Ternary alloy on the ABC-stacked kagome lattice: how to share the energy among clusters

The infinite ABC-stacked kagome lattice has sites (3,0,0), (1,1,0), (0,1,1), repeated with periods (2,0,1), (0,2,−1) and (−2,2,1), with metric R² = x² + xy + y² + 4z². Each site holds an atom X, Y or Z. An X or Y has the energy −μ, and a pair of them has V, labelled by its symmetry class and species. Z has no energy.

class | R² | example | pairs per site
1 | 3 | (3,0,0) to (1,1,0) | 2
2 | 5 | (1,1,0) to (0,1,1) | 2

Bound the ground-state energy per site, E₀, for (V₁_XX, V₁_YY, V₁_XY, V₂_XX, V₂_YY, V₂_XY, μ_X, μ_Y) = (5, −1, −1, −1, 3, 2, 6, 2), (8, −5, 2, 8, 4, −5, 7, 10) and (6, 5, −1, 2, 1, 2, 9, 1).

With θ and P the fractions of sites and of ordered pairs that hold those species, the energy per site is E = 2V₁_XX P₁_XX + 2V₁_YY P₁_YY + 4V₁_XY P₁_XY + 2V₂_XX P₂_XX + 2V₂_YY P₂_YY + 4V₂_XY P₂_XY − μ_X θ_X − μ_Y θ_Y. If a cluster's energy ε averages to E over its symmetry images, then E₀ ≥ min ε. Equal shares divide each coefficient by the number of such terms in the cluster. Optimized shares, from a linear program, move weight between terms that are congruent under the lattice's symmetries. Consistent marginals also allow differences of congruent products that are not in H, which average to zero too. Every bound is checked exactly on all states. The clusters need not be nested, and a site's letter also stands for its value.

sites | cluster | terms in θ_X, θ_Y, P₁_XX, P₁_YY, P₁_XY, P₂_XX, P₂_YY, P₂_XY | states up to symmetry
4 | a (2,−1,0), b (1,1,0), c (1,−1,1), d (0,1,1) | 4, 4, 2, 2, 4, 2, 2, 4 | 27
6 | a (1,1,0), b (−1,2,0), c (0,3,0), d (0,1,1), e (1,2,1), f (−1,3,1) | 6, 6, 6, 6, 12, 6, 6, 12 | 92
7 | a (1,1,0), b (−1,2,0), c (0,3,0), d (0,1,1), e (0,−1,2), f (1,0,2), g (−1,1,2) | 7, 7, 6, 6, 12, 4, 4, 8 | 648

The 4-site cluster can be checked by hand. The table below lists its states up to symmetry, with their sums of the terms in θ_X, θ_Y, P₁_XX, P₁_YY, P₁_XY, P₂_XX, P₂_YY, P₂_XY, and their energies.
For (5, −1, −1, −1, 3, 2, 6, 2), equal shares for (θ_X, θ_Y, P₁_XX, P₁_YY, P₁_XY, P₂_XX, P₂_YY, P₂_XY) are (−3/2, −1/2, 5, −1, −1, −1, 3, 2), which gives ε₁ ≥ −11/2.
For (8, −5, 2, 8, 4, −5, 7, 10), equal shares are (−7/4, −5/2, 8, −5, 2, 8, 4, −5), which gives ε₂ ≥ −67/4.
For (6, 5, −1, 2, 1, 2, 9, 1), equal shares are (−9/4, −1/4, 6, 5, −1, 2, 1, 2), which gives ε₃ ≥ −9/2.

abcd | sums of its terms | 2ε₁ | 4ε₂ | 4ε₃
ZZZZ | 0, 0, 0, 0, 0, 0, 0, 0 | 0 | 0 | 0
ZZZX | 1, 0, 0, 0, 0, 0, 0, 0 | −3 | −7 | −9
ZZZY | 0, 1, 0, 0, 0, 0, 0, 0 | −1 | −10 | −1
ZZXX | 2, 0, 1, 0, 0, 0, 0, 0 | 4 | 18 | 6
ZZXY | 1, 1, 0, 0, 1, 0, 0, 0 | −6 | −9 | −14
ZZYY | 0, 2, 0, 1, 0, 0, 0, 0 | −4 | −40 | 18
ZXZX | 2, 0, 0, 0, 0, 1, 0, 0 | −8 | 18 | −10
ZXZY | 1, 1, 0, 0, 0, 0, 0, 1 | 0 | −37 | −2
ZXXZ | 2, 0, 0, 0, 0, 0, 0, 0 | −6 | −14 | −18
ZXXX | 3, 0, 1, 0, 0, 1, 0, 0 | −1 | 43 | 5
ZXXY | 2, 1, 0, 0, 1, 0, 0, 1 | −5 | −36 | −15
ZXYZ | 1, 1, 0, 0, 0, 0, 0, 0 | −4 | −17 | −10
ZXYX | 2, 1, 0, 0, 1, 1, 0, 0 | −11 | 16 | −15
ZXYY | 1, 2, 0, 1, 0, 0, 0, 1 | −3 | −67 | 17
ZYZY | 0, 2, 0, 0, 0, 0, 1, 0 | 4 | −4 | 2
ZYXX | 2, 1, 1, 0, 0, 0, 0, 1 | 7 | −12 | 13
ZYXY | 1, 2, 0, 0, 1, 0, 1, 0 | −1 | −3 | −11
ZYYZ | 0, 2, 0, 0, 0, 0, 0, 0 | −2 | −20 | −2
ZYYX | 1, 2, 0, 0, 1, 0, 0, 1 | −3 | −39 | −7
ZYYY | 0, 3, 0, 1, 0, 0, 1, 0 | 1 | −34 | 21
XXXX | 4, 0, 2, 0, 0, 2, 0, 0 | 4 | 100 | 28
XXXY | 3, 1, 1, 0, 1, 1, 0, 1 | 0 | 21 | 8
XXYY | 2, 2, 1, 1, 0, 0, 0, 2 | 8 | −62 | 40
XYXY | 2, 2, 0, 0, 2, 1, 1, 0 | −8 | 30 | −16
XYYX | 2, 2, 0, 0, 2, 0, 0, 2 | −4 | −58 | −12
XYYY | 1, 3, 0, 1, 1, 0, 1, 1 | 0 | −53 | 16
YYYY | 0, 4, 0, 2, 0, 0, 2, 0 | 4 | −48 | 44

For (5, −1, −1, −1, 3, 2, 6, 2), take species Y at (1,1,0), (0,3,0); species X at (0,1,1), (1,0,2); otherwise species Z, with periods (2,2,0), (−2,4,0), (0,2,2) (6-site cell). Its moments (θ_X, θ_Y, P₁_XX, P₁_YY, P₁_XY, P₂_XX, P₂_YY, P₂_XY) are (1/3, 1/3, 0, 1/6, 1/6, 1/6, 0, 1/12), so E₀ ≤ −10/3. The table gives a lowest state of each cluster under equal shares, and its lower bounds. Gaps, in brackets, are relative to the ordering energy (a uniformly random configuration’s energy minus this one’s), −8/9 + 10/3 = 22/9. An entry “same” repeats the bound to its left.

sites | lowest state | equal | optimized | marginals
4 | ZXYX | −11/2 (89%) | same | same
6 | ZZXYXY | −10/3 | same | same
7 | XXYXYXX | −34/7 (62%) | −31/9 (4.5%) | −10/3

So E₀ = −10/3. On 7 sites equal shares pick XXYXYXX, which, averaged over the cluster's symmetries, gives ⟨cʸ⟩ = 1 but ⟨aʸ⟩ = 0 (aˣ is 1 if a holds X, and otherwise 0), although these are congruent. On 7 sites optimized shares still allow ZZXYXZZ (2/9), ZXZZYXY (2/9), ZXZXZZX (1/3) and XYYZXYY (2/9), which give ⟨cˣdʸ⟩ = 2/9 but ⟨cʸdˣ⟩ = 0.

For (8, −5, 2, 8, 4, −5, 7, 10), take species Z at (0,3,0); species X at (1,1,0), (1,0,2); otherwise species Y, with periods (2,2,0), (−2,4,0), (0,2,2) (6-site cell). Its moments are (1/3, 1/2, 1/6, 1/2, 0, 0, 0, 1/3), so E₀ ≤ −49/3. Gaps, in brackets, are relative to the ordering energy, −11/3 + 49/3 = 38/3. Consistent marginals gain nothing over optimized shares on these clusters.

sites | lowest state | equal | optimized
4 | ZXYY | −67/4 (3.3%) | same
6 | ZXXYYY | −49/3 | same
7 | YYYXYYY | −207/7 (105%) | −49/3

So E₀ = −49/3. On 7 sites equal shares pick YYYXYYY, which gives ⟨aˣdʸ⟩ = 0 but ⟨aʸdˣ⟩ = 1.

For (6, 5, −1, 2, 1, 2, 9, 1), take species X where y ≡ 0 mod 2; otherwise species Z (3-site cell). Its moments are (1/3, 0, 0, 0, 0, 0, 0, 0), so E₀ ≤ −3. Gaps, in brackets, are relative to the ordering energy, 2/9 + 3 = 29/9. Consistent marginals gain nothing over optimized shares on these clusters.

sites | lowest state | equal | optimized
4 | ZXXZ | −9/2 (47%) | same
6 | ZZXXZZ | −3 | same
7 | ZZXXXZZ | −27/7 (27%) | −3

So E₀ = −3. On 7 sites equal shares pick ZZXXXZZ, which gives ⟨cˣ⟩ = 1 but ⟨aˣ⟩ = 0.

The linear programs for the two largest clusters took 0.04 s on 6 sites and 0.2 s on 7 sites.